Hydrogen in a hard sphere with a cubic field

In atomic units and without spin, H = ½p² − 1/r + 0.02(x⁴ + y⁴ + z⁴ − 3x²y² − 3y²z² − 3z²x²) in the continuum ball r < 3, with ψ = 0 at its wall. Enclose E, the lowest level with L_z ≡ 2 mod 4, even parity in y and odd parity in z. Levels are counted within that sector.

Bounds are rounded outwards (lower ones and floors down, upper ones up). Gaps come from the printed numbers.

Split off U = 0.02(x⁴ + y⁴ + z⁴ − 3x²y² − 3y²z² − 3z²x²), which is at least −1.08 in the ball. The rest separates, and local energies bound its first levels:
level | orbital (m) | at least | with U = −1.08
1 | 4f (2) | 2.203 | 1.123
2 | 6h (2) | 4.398 | 3.318
3 | 5f (2) | 5.405 | 4.325

Try f = r³(3 − r)Y(3, 2), where Y(ℓ, m) are normalized spherical harmonics with Condon–Shortley signs, taken real and going as cos mφ.
  (x⁴ + y⁴ + z⁴ − 3x²y² − 3y²z² − 3z²x²)Y(3, 2) = r⁴[−(2/33)Y(3, 2) − (20√11/429)Y(5, 2) + (5√858/858)Y(7, 6) + (0.21412)Y(7, 2)], and ⟨r⁴⟩ = 2673/91.
With ⟨½p²⟩ = 55/18 and ⟨1/r⟩ = 11/24, E ≤ 55/18 − 11/24 − 81/2275 ≤ 2.562, and the variance is 4.804. Temple's bound E ≥ ⟨H⟩ − variance/(ρ − ⟨H⟩) needs a floor ρ under level 2 but above ⟨H⟩, and 3.318 is one.

To raise it, replace U by sU − 1.08(1 − s), so that every level rises with s. A floor ρ for one level then stays valid at larger s. There, each negative root of (H − ρ)v = μ(H − ρ)²v in a basis gives a floor ρ + 1/μ for one of the levels below (Lehmann). With 100 polynomials, and each s chosen beforehand from their Ritz values:
s | floor used | new floors, from level 1 | seconds, given the matrices
0.85 | 4.325 for level 3 | 2.015, 4.277 | 0.004
With ρ = 4.277 as the floor for level 2, the single function f gives E ≥ 2.5616 − 4.804/1.715 ≥ −0.3. Two orthogonal functions, each normalized, do better:
function | row of H | row of H² | coefficient
r³(3 − r)Y(3, 2) | 2.56162, 1.34034 | 11.3660, 24.7699 | 20
r³(3 − r)(r − 9/4)Y(3, 2) | 1.34034, 6.88953 | 24.7699, 98.5477 | −5
That mixture has ⟨H⟩ ≈ 928.81825/425 ≈ 2.18545, ⟨H²⟩ ≈ 2056.1125/425 ≈ 4.8379 and variance 0.0617, so 2.155 ≤ E ≤ 2.186.

Lehmann's lower bound is Temple's for the best mixture. Here it and Ritz's upper bound use polynomials in r, x, y and z that vanish at the wall, and Δ ≈ 2.27 is the distance to level 2.
degree | functions | Lehmann from 3.318 | Lehmann from 4.277 | Ritz | gap/Δ | seconds, given the matrices
4 | 1 | −3.8 | −0.3 | 2.6 | 1.3 | 0.003
5 | 2 | 2.133 | 2.156 | 2.181 | 0.011 | 0.003
6 | 4 | 2.148 | 2.162 | 2.178 | 0.0070 | 0.003
7 | 6 | 2.159 | 2.1673 | 2.1762 | 0.0039 | 0.003
8 | 10 | 2.163 | 2.1686 | 2.1737 | 0.0022 | 0.003
10 | 20 | 2.172503 | 2.172540 | 2.172580 | 1.8e-5 | 0.003
12 | 35 | 2.172558 | 2.1725666 | 2.1725754 | 3.9e-6 | 0.005
14 | 56 | 2.172574546 | 2.172574571 | 2.172574600 | 1.3e-8 | 0.004

The best function has ⟨x⁴ + y⁴ + z⁴ − 3x²y² − 3y²z² − 3z²x²⟩ ≈ −1.84 (f has −1.78), and its largest weights are 0.9983 on Y(3, 2), 9.6e-4 on Y(5, 2), 4.2e-4 on Y(7, 2), 2.7e-4 on Y(7, 6) and 6.2e-7 on Y(9, 6) (uncertified).

Scaling the applied field:
factor | steps in s | level 2's floor before | after | lower | upper
0.1 | 0 | 4.290 | 4.290 | 2.20108 | 2.20109
0.3 | 1 | 4.074 | 4.414 | 2.19557 | 2.19558
0.7 | 1 | 3.642 | 4.433 | 2.18312 | 2.18313
1 | 1 | 3.318 | 4.277 | 2.17257 | 2.17258
1.3 | 1 | 2.994 | 4.457 | 2.16101 | 2.16102